A nuclear rotor with two frozen quasiparticles at spin 9: bounds from sums of squares

A rigid core with rotational constants a_k = 2, 3, 5 carries a fixed angular momentum j = (9/2, 0, 9/2). Its energy is Σ a_k (S_k − j_k)², less the constant 141.75. On the 19 states of S = 9, with [S_x, S_y] = iS_z,
H = 2 S_x² + 3 S_y² + 5 S_z² − 18 S_x − 45 S_z.
Bound the lowest eigenvalue E.

Bounds are rounded outwards (lower ones down, upper ones up). Gaps and percentages come from the printed numbers, unless stated otherwise.

A coherent state along the unit vector n has ⟨S_x²⟩ = 76.5 n_x² + 4.5, so ⟨H⟩ = 153 n_x² + 229.5 n_y² + 382.5 n_z² − 162 n_x − 405 n_z + 45. At n = (√0.6279, 0, 0.61), E ≤ −92.022. At the unrounded minimum the curvatures of ⟨H⟩/S are 39.72 and 54.72, so harmonic fluctuations would lower its −92.0221 by (√54.72 − √39.72)²/4, to −92.3218 (uncertified). With m the projection on the unrounded best n, the states m = 8 and 7 lie 47.2 and 93.8 above m = 9, and |⟨9|H|7⟩| ≈ 5.46. Mixing m ≥ 7 gives E ≤ −92.3436, m ≥ 5 gives E ≤ −92.3535 and m ≥ 1 gives E ≤ −92.3537.

Berezin–Lieb. H is an integral over coherent-state projectors, which resolve the identity, of a function found by S_x → 10 n_x and S_x² → 10·10.5 n_x² − 5. So E is at least that function's minimum on the sphere. The function is 210 n_x² + 315 n_y² + 525 n_z² − 180 n_x − 450 n_z − 50. Adding −103.95 (n² − 1) and completing squares, E ≥ −50 + 103.95 − 90²/106.05 − 225²/421.05 ≥ −142.665.

Real squares. Adding −0.84 times the Casimir S_x² + S_y² + S_z² = 90 gives H − 75.6 = 1.16 S_x² + 2.16 S_y² + 4.16 S_z² − 18 S_x − 45 S_z. Completing each square, E ≥ 75.6 − 9²/1.16 − 22.5²/4.16 ≥ −115.923. Equality would need the sharp values S_x ≈ 7.76, S_y = 0 and S_z ≈ 5.41, against ΔS_y ΔS_z ≥ |⟨S_x⟩|/2 ≈ 3.88.

Complex squares are positive too, and bring in the commutators:
A = 1.0706 S_x + 0.542 iS_y − 7.648, A†A = 1.14618436 S_x² + 0.293764 S_y² − 16.3758976 S_x − 0.5802652 S_z + 58.491904,
B = 4.0706 S_z − 2.704 iS_y − 22.229, B†B = 7.311616 S_y² + 16.56978436 S_z² − 11.0069024 S_x − 180.9707348 S_z + 494.128441.
With −0.9294 times the Casimir,
H − 83.646 = 1.0706 S_x² + 2.0706 S_y² + 4.0706 S_z² − 18 S_x − 45 S_z = A†A/1.0706 + B†B/4.0706 + r S_y² − 7.648²/1.0706 − 22.229²/4.0706,
where r = 2.0706 − 0.542²/1.0706 − 2.704²/4.0706 ≈ 7.0×10⁻⁶ > 0. So E ≥ 83.646 − 7.648²/1.0706 − 22.229²/4.0706 ≥ −92.379.

Diagonalization gives E ≤ −92.353781, which is about 0.332 below the best coherent state's −92.0221. Gaps are shares of that 0.332. The ground state's unrounded moments give ⟨A†A/1.0706⟩ ≈ 0.019, ⟨B†B/4.0706⟩ ≈ 0.0053 and ⟨r S_y²⟩ ≈ 3.7×10⁻⁵. The harmonic estimate is too high by 9.6%. The best sums of squares of polynomials of degree d in the spin give these bounds, beside the (uncertified) moments of their dual solutions. Each row has its own certificate, which isn't printed, so d = 1 can beat the rounded squares above.
d | operators | E ≥ | gap | ⟨S_x²⟩ | ⟨S_y²⟩ | ⟨S_z²⟩ | ⟨S_x⟩ | ⟨S_z⟩ | time
1 | 4 | −92.378230 | 7.4% | 52.43 | 5.38 | 32.19 | 7.14 | 5.46 | 30 ms
2 | 9 | −92.353782 | 0.00030% | 52.45 | 5.31 | 32.24 | 7.14 | 5.46 | 70 ms
exact | – | −92.353782 | – | 52.45 | 5.31 | 32.24 | 7.14 | 5.46 | –

For other spins, with the linear terms multiplied by S/9, the energy, that scale and each method's gap are below. The row S = 9 uses the figures above, and the others unrounded ones.
S | E ≤ | scale | Berezin–Lieb | real squares | d = 1 | d = 2
2 | 0.663 | 0.0314 | 40196% | 15612% | 57% | ≤0.01%
9/2 | −15.446 | 0.140 | 18676% | 8275% | 16% | ≤0.01%
9 | −92.353 | 0.332 | 15154% | 7099% | 7.4% | 0.00030%
18 | −430.913 | 0.714 | 13841% | 6671% | 3.6% | ≤0.01%
36 | −1847.002 | 1.48 | 13254% | 6481% | 1.7% | ≤0.01%